Proving the ground-state spin of a dimer of corner-sharing t₂g ions with four electrons as the crystal field varies

The cluster has six orbitals and four electrons, with model parameters in eV:
- ion A: orbitals xz, yz and xy at ε = 0, with xz raised by 1; U = 2, J = 0.3
- ion B: orbitals xz, yz and xy at ε = −0.5, with xz raised by 1; U = 2, J = 0.3
Each atom has Σ εᵢnᵢ + U Σ nᵢ↑nᵢ↓, plus Kanamori's (U − 5J/2)nᵢnⱼ − 2J Sᵢ·Sⱼ + J(c†ᵢ↑c†ᵢ↓cⱼ↓cⱼ↑ + h.c.) for each pair of its orbitals. The hopping −t Σσ (c†ᵢσ cⱼσ + h.c.) has t = 0.5 for A(xz)–B(xz) and A(yz)–B(yz).

Let H(λ) be this Hamiltonian with λ eV added to the levels of A(yz) and B(yz). E(S) is the finite model's lowest energy with four electrons and total spin S. Which spin is lowest at each point of 0 ≤ λ ≤ 2?

Lower bounds are rounded down (after a tiny safety margin that can shift even round values), intervals where the spin is proved are rounded inwards, and those that contain a crossing outwards. Percentages come from the printed intervals.

Values on a grid prove nothing in between, but each E is a minimum of functions linear in λ, and so is concave. It therefore lies above the chord through any two lower bounds, between their points, and below the straight line ⟨H(λ)⟩ of any one trial state, whose slope is that state's occupation of the raised orbitals. The lower bounds below come from verified Cholesky factorizations (the numbers of multiplets are 105 for S = 0, 105 for S = 1 and 15 for S = 2; 0.2 s in all), and the lines from the lowest state at each point, rounded upwards.

λ | E(0) ≥ | line above E(0) | E(1) ≥ | line above E(1) | E(2) ≥ | line above E(2)
0 | 0.8791 | 0.8792 + 1.9985λ | 0.9326 | 0.9327 + 1.9985λ | 1.1999 | 1.2001 + 2.0001λ
0.5 | 1.8779 | 0.8801 + 1.9958λ | 1.9313 | 0.9335 + 1.9958λ | 2.0694 | 1.5695 + 1.0001λ
0.7 | 2.2766 | 0.8833 + 1.9907λ | 2.3301 | 0.9367 + 1.9908λ | 2.2694 | 1.5695 + 1.0001λ
1 | 2.8348 | 2.7557 + 0.0793λ | 2.7494 | 1.7495 + 1.0001λ | 2.5694 | 1.5695 + 1.0001λ
1.24 | 2.8495 | 2.7905 + 0.0477λ | 2.8128 | 2.7782 + 0.028λ | 2.8094 | 1.5695 + 1.0001λ
1.3 | 2.8522 | 2.7967 + 0.0428λ | 2.8144 | 2.7821 + 0.0249λ | 2.8694 | 1.5695 + 1.0001λ
2 | 2.8708 | 2.8378 + 0.0166λ | 2.8250 | 2.8063 + 0.0095λ | 3.1999 | 3.2001 + 0.0001λ

The lines above E(1) from λ = 1.3 and 2 meet at λ ≈ 1.571, at a height of 2.8212. The nearest rival chord, under E(0), is at 2.8594 there and clears both ends too, so S = 1 on that whole interval. Between λ = 0.5 and 0.7, the chord under E(2) minus the line 0.8801 + 1.9958λ above E(0) goes from 0.1914 to −0.00776, which gives S = 0 from 0.5 up to 0.692. Between λ = 0.7 and 0.5, the chord under E(0) minus the line 1.5695 + 1.0001λ above E(2) goes from 0.00703 to −0.19165, which gives S = 2 from 0.7 down to 0.69293. Between λ = 1.3 and 1.24, the chord under E(2) minus the line 2.7821 + 0.0249λ above E(1) goes from 0.05493 to −0.003576, which gives S = 1 from 1.3 down to 1.244. The points were chosen one at a time, each near the middle of a long stretch that was still open. Using every interval's chords and the lines from its two ends, they decide this much:

point added | proved | share of the range left open
0 and 2 | S = 0 on (0, 0.05); S = 1 on (1.96, 2) | 96%
1 | S = 0 on (0, 0.29); S = 2 on (0.78, 1.19); S = 1 on (1.4, 2) | 35%
0.5 | S = 0 on (0, 0.64); S = 2 on (0.72, 1.19); S = 1 on (1.4, 2) | 15%
1.3 | S = 0 on (0, 0.648); S = 2 on (0.718, 1.229); S = 1 on (1.244, 2) | 4.3%
0.7 | S = 0 on (0, 0.692); S = 2 on (0.693, 1.229); S = 1 on (1.244, 2) | 0.80%
1.24 | S = 0 on (0, 0.69254); S = 2 on (0.69293, 1.24326); S = 1 on (1.24363, 2) | 0.038%

The singlet and the quintet cross somewhere in 0.69254 ≤ λ ≤ 0.69293. At λ = 0.7 their lines' slopes are 1.9907 and 1.0001, so raising λ favours the quintet. The quintet and the triplet cross somewhere in 1.24326 ≤ λ ≤ 1.24363. At λ = 1.24 their lines' slopes are 1.0001 and 0.028, so raising λ favours the triplet.